Density-matrix bounds for the 2-hydroxyallyl radical (C₃H₅O) as it twists about C1–C2, (5e, 5o)

The model geometry is planar Cs, with these bond lengths in Å: C1–C2 1.38; C2–O 1.37; C2–C3 1.38; C1–H1 1.07; C1–H2 1.07; O–H3 0.96; C3–H4 1.08; C3–H5 1.07. Angles: C3–C2–C1 123°, O–C2–C1 116°, H1–C1–C2 120°, H2–C1–C2 121°, H4–C3–C2 122°, H5–C3–C2 121°, H3–O–C2 110°. Dihedrals: C3–C2–C1–H1 180°, H4–C3–C2–C1 180°, H3–O–C2–C1 180°. From there the two halves turn rigidly about C1–C2, until the dihedral H1–C1–C2–O is θ = 0°, 20°, 40°, 55°, 70°, 80° and 90°. At each point H is the Coulomb Hamiltonian of 5 electrons in the 5 natural orbitals of a doublet CASSCF/6-31G solution, with 13 inner orbitals kept full. This finite model is defined by its integrals in double precision, and its lower bounds say nothing about the continuum.

Orbitals at 0° (main atomic weights):
1: σ(C1–C2); C1 2p 38%, C2 2p 35%
2: π(C–C); C2 2p 43%, C1 2p 29%
3: nonbonding π; C3 2p 53%, C1 2p 46%
4: π*(C–C); C2 2p 51%, C1 2p 26%
5: σ*(C1–C2); C1 2p 28%, C2 2p 24%, C2 2s 23%

E(θ) is H's lowest doublet eigenvalue, in millihartree (mEh) from −191.222 hartree. The correlation energy will mean its depth below Φ, the high-spin determinant of these orbitals with most weight in that state. How do the lower bounds hold up along this path, and what do they prove about its shape?

Energy bounds are rounded outwards (lower ones down, upper ones up). The gaps and percentages that follow come from the printed numbers.

⟨H⟩ is linear in the one- and two-electron density matrices (the moments), so its minimum under conditions that every state obeys is a lower bound, here certified in interval arithmetic. The minimizing moments are called the optimum. With annihilators a, occupations n = a†a and their total N, ⟨B†B⟩ ≥ 0 for any linear combination B of monomials aa (D), a†a† (Q) or a†a (G). For aaa (T1) or a†aa (T2), the three-electron terms cancel in ⟨B†B + BB†⟩ ≥ 0. With S_z = S = 1/2, the sum rules are ⟨X(N↑ − 3)⟩ = ⟨X(N↓ − 2)⟩ = ⟨XS₊⟩ = 0 for X = 1 or a†a.

Full CI gives the trial state Ψ, which is numerically exact, so the gaps below are the lower bounds' own slack.
θ | natural occupations | weight of Φ | correlation energy | E ≤
0° | 1.98 1.91 1.00 0.09 0.02 | 0.92 | 67.6 | −67.928
20° | 1.98 1.90 1.00 0.10 0.02 | 0.92 | 67.5 | −62.693
40° | 1.98 1.90 1.00 0.10 0.02 | 0.92 | 63.1 | −49.554
55° | 1.99 1.90 1.00 0.10 0.01 | 0.93 | 53.9 | −39.375
70° | 1.99 1.90 1.00 0.10 0.01 | 0.94 | 48.1 | −33.025
80° | 1.99 1.90 1.00 0.10 0.01 | 0.94 | 47.1 | −31.061
90° | 1.99 1.90 1.00 0.10 0.01 | 0.94 | 46.9 | −30.454

Lower bounds, with each gap as a share of the correlation energy:
θ | DQ | DQG | DQG+T1 | DQG+T1+T2
0° | −162.9 (140%) | −70.32 (3.5%) | −68.274 (0.51%) | −67.991 (0.093%)
20° | −154.2 (136%) | −65.13 (3.6%) | −63.016 (0.48%) | −62.752 (0.087%)
40° | −128.2 (125%) | −52.07 (4.0%) | −49.803 (0.39%) | −49.596 (0.067%)
55° | −99.8 (112%) | −41.76 (4.4%) | −39.547 (0.32%) | −39.398 (0.043%)
70° | −73.4 (84%) | −35.11 (4.3%) | −33.139 (0.24%) | −33.036 (0.023%)
80° | −63.3 (68%) | −32.960 (4.0%) | −31.158 (0.21%) | −31.067 (0.013%)
90° | −60.6 (64%) | −32.259 (3.8%) | −30.540 (0.18%) | −30.458 (0.0085%)
mean seconds | 0.2 | 0.3 | 0.5 | 2.6

Next is the DQG optimum, uncertified. An eigenvalue is the least value of a condition's mean square over B with coefficients of norm 1 (– if above −10⁻⁵).
θ | DQG gap | largest difference from Ψ's occupations | T1 eigenvalue | T2 eigenvalue | gap closed by T1
0° | 2.392 | 0.0050 | −0.0027 | −0.0041 | 86%
20° | 2.437 | 0.0050 | −0.0028 | −0.0043 | 87%
40° | 2.516 | 0.0049 | −0.0029 | −0.0046 | 90%
55° | 2.385 | 0.0045 | −0.0026 | −0.0037 | 93%
70° | 2.085 | 0.0030 | −0.0022 | −0.0033 | 95%
80° | 1.899 | 0.0023 | −0.0020 | −0.0032 | 95%
90° | 1.805 | 0.0021 | −0.0021 | −0.0034 | 95%

At 0°, Ψ has the leading weights |22100⟩ 0.919, |21110⟩ 0.051, |20120⟩ 0.017 (digits are occupations of that point's natural orbitals, in order). The DQG optimum violates T2, for example on orbitals 1 [σ(C1–C2)], 2 [π(C–C)], 4 [π*(C–C)] and 5 [σ*(C1–C2)]. Take B₁ = a†₄↓a₅↑a₂↑ and B₂ = a†₅↓a₅↑a₁↑ (braces are anticommutators).
rounded mean of | Ψ | DQG
{B₁†, B₁} = n₂↑(1−n₄↓)n₅↑ + (1−n₂↑)n₄↓(1−n₅↑) = n₄↓ − n₂↑n₄↓ + n₂↑n₅↑ − n₄↓n₅↑ | 0.0225 | 0.0234
{B₂†, B₂} = n₁↑n₅↑(1−n₅↓) + (1−n₁↑)(1−n₅↑)n₅↓ | 0.0013 | 0.0002
{B₁†, B₂} = −[n₅↑ + (1−n₅↑)]a†₂↑a†₅↓a₄↓a₁↑ = −a†₂↑a†₅↓a₄↓a₁↑ | −0.0040 | −0.0054
In the last column the cross term's size exceeds the Cauchy–Schwarz limit √(0.0234×0.0002) = 0.0022. For B = B₁ + 3B₂, ⟨B†B + BB†⟩ = 0.0234 + 9×0.0002 − 6×0.0054 = −0.0072, against 0.0102 in Ψ. Alone, this 2×2 block gives E ≥ −70.26, closing 2.5% of the gap.

That optimum also violates T1, for example on orbitals 1 [σ(C1–C2)], 2 [π(C–C)] and 5 [σ*(C1–C2)]. Take B₁ = a₅↑a₂↓a₁↓ and B₂ = a₅↓a₂↑a₁↓.
rounded mean of | Ψ | DQG
{B₁†, B₁} = n₁↓n₂↓n₅↑ + (1−n₁↓)(1−n₂↓)(1−n₅↑) = 1 − n₁↓ − n₂↓ − n₅↑ + n₁↓n₂↓ + n₁↓n₅↑ + n₂↓n₅↑ | 0.0018 | 0.0013
{B₂†, B₂} = n₁↓n₂↑n₅↓ + (1−n₁↓)(1−n₂↑)(1−n₅↓) | 0.0009 | 0.0001
{B₁†, B₂} = [n₁↓ + (1−n₁↓)]a†₂↓a†₅↑a₅↓a₂↑ = a†₂↓a†₅↑a₅↓a₂↑ | 0.0010 | 0.0015
In the last column the cross term's size exceeds the Cauchy–Schwarz limit √(0.0013×0.0001) = 0.0004. For B = B₁ − B₂, ⟨B†B + BB†⟩ = 0.0013 + 0.0001 − 2×0.0015 = −0.0016, against 0.0007 in Ψ. Alone, this 2×2 block gives E ≥ −70.29, closing 1.3% of the gap.

At 40°, where the DQG gap is largest in mEh, Ψ has the leading weights |22100⟩ 0.916, |21110⟩ 0.047, |20120⟩ 0.022. The DQG optimum violates T2, for example on orbitals 1 [σ(C1–C2)], 3 [nonbonding] and 5 [σ*(C1–C2)]. Take B₁ = a†₃↓a₅↑a₃↑ and B₂ = a†₅↓a₅↑a₁↑.
rounded mean of | Ψ | DQG
{B₁†, B₁} = n₃↑(1−n₃↓)n₅↑ + (1−n₃↑)n₃↓(1−n₅↑) = n₃↓ − n₃↑n₃↓ + n₃↑n₅↑ − n₃↓n₅↑ | 0.0381 | 0.0384
{B₂†, B₂} = n₁↑n₅↑(1−n₅↓) + (1−n₁↑)(1−n₅↑)n₅↓ | 0.0015 | 0.0003
{B₁†, B₂} = −[n₅↑ + (1−n₅↑)]a†₃↑a†₅↓a₃↓a₁↑ = −a†₃↑a†₅↓a₃↓a₁↑ | 0.0055 | 0.0069
In the last column the cross term's size exceeds the Cauchy–Schwarz limit √(0.0384×0.0003) = 0.0034. For B = B₁ − 4B₂, ⟨B†B + BB†⟩ = 0.0384 + 16×0.0003 − 8×0.0069 = −0.0120, against 0.0181 in Ψ. Alone, this 2×2 block gives E ≥ −51.99, closing 3.2% of the gap.

That optimum also violates T1, for example on orbitals 1 [σ(C1–C2)], 3 [nonbonding] and 5 [σ*(C1–C2)]. Take B₁ = a₅↓a₅↑a₃↑ and B₂ = a₅↑a₃↓a₁↑.
rounded mean of | Ψ | DQG
{B₁†, B₁} = n₃↑n₅↑n₅↓ + (1−n₃↑)(1−n₅↑)(1−n₅↓) = 1 − n₃↑ − n₅↑ − n₅↓ + n₃↑n₅↑ + n₃↑n₅↓ + n₅↑n₅↓ | 0.0373 | 0.0386
{B₂†, B₂} = n₁↑n₃↓n₅↑ + (1−n₁↑)(1−n₃↓)(1−n₅↑) | 0.0013 | 0.0004
{B₁†, B₂} = −[n₅↑ + (1−n₅↑)]a†₃↑a†₅↓a₃↓a₁↑ = −a†₃↑a†₅↓a₃↓a₁↑ | 0.0055 | 0.0069
In the last column the cross term's size exceeds the Cauchy–Schwarz limit √(0.0386×0.0004) = 0.0039. For B = B₁ − 4B₂, ⟨B†B + BB†⟩ = 0.0386 + 16×0.0004 − 8×0.0069 = −0.0102, against 0.0141 in Ψ. Alone, this 2×2 block gives E ≥ −52.04, closing 1.2% of the gap.

At 90°, Ψ has the leading weights |22100⟩ 0.945, |20120⟩ 0.047, |02102⟩ 0.0047. The DQG optimum violates T1, for example on orbitals 1 [σ(C1–C2)], 2 [π(C2–C3)], 4 [π*(C2–C3)] and 5 [σ*(C1–C2)]. Take B₁ = a₅↑a₂↓a₂↑ and B₂ = a₄↑a₂↓a₁↑.
rounded mean of | Ψ | DQG
{B₁†, B₁} = n₂↑n₂↓n₅↑ + (1−n₂↑)(1−n₂↓)(1−n₅↑) = 1 − n₂↑ − n₂↓ − n₅↑ + n₂↑n₂↓ + n₂↑n₅↑ + n₂↓n₅↑ | 0.0526 | 0.0514
{B₂†, B₂} = n₁↑n₂↓n₄↑ + (1−n₁↑)(1−n₂↓)(1−n₄↑) | 0.0010 | 0.0006
{B₁†, B₂} = [n₂↓ + (1−n₂↓)]a†₂↑a†₅↑a₄↑a₁↑ = a†₂↑a†₅↑a₄↑a₁↑ | −0.0064 | −0.0084
In the last column the cross term's size exceeds the Cauchy–Schwarz limit √(0.0514×0.0006) = 0.0056. For B = B₁ + 5B₂, ⟨B†B + BB†⟩ = 0.0514 + 25×0.0006 − 10×0.0084 = −0.0176, against 0.0136 in Ψ. Alone, this 2×2 block gives E ≥ −32.240, closing 1.1% of the gap.

One point's lower bound and another's upper bound enclose E(90°) − E(0°), which the trial energies put at 37.474.
conditions | at least | at most | width over that
DQG | −32.259 − (−67.928) = 35.669 | −30.454 − (−70.32) = 39.866 | 11%
DQG+T1 | −30.540 − (−67.928) = 37.388 | −30.454 − (−68.274) = 37.82 | 1.2%
DQG+T1+T2 | −30.458 − (−67.928) = 37.47 | −30.454 − (−67.991) = 37.537 | 0.18%
DQG proves that 0° is the lowest of these points in this orbital space, whereas DQ cannot rule out 20°, 40°, 55° or 70°.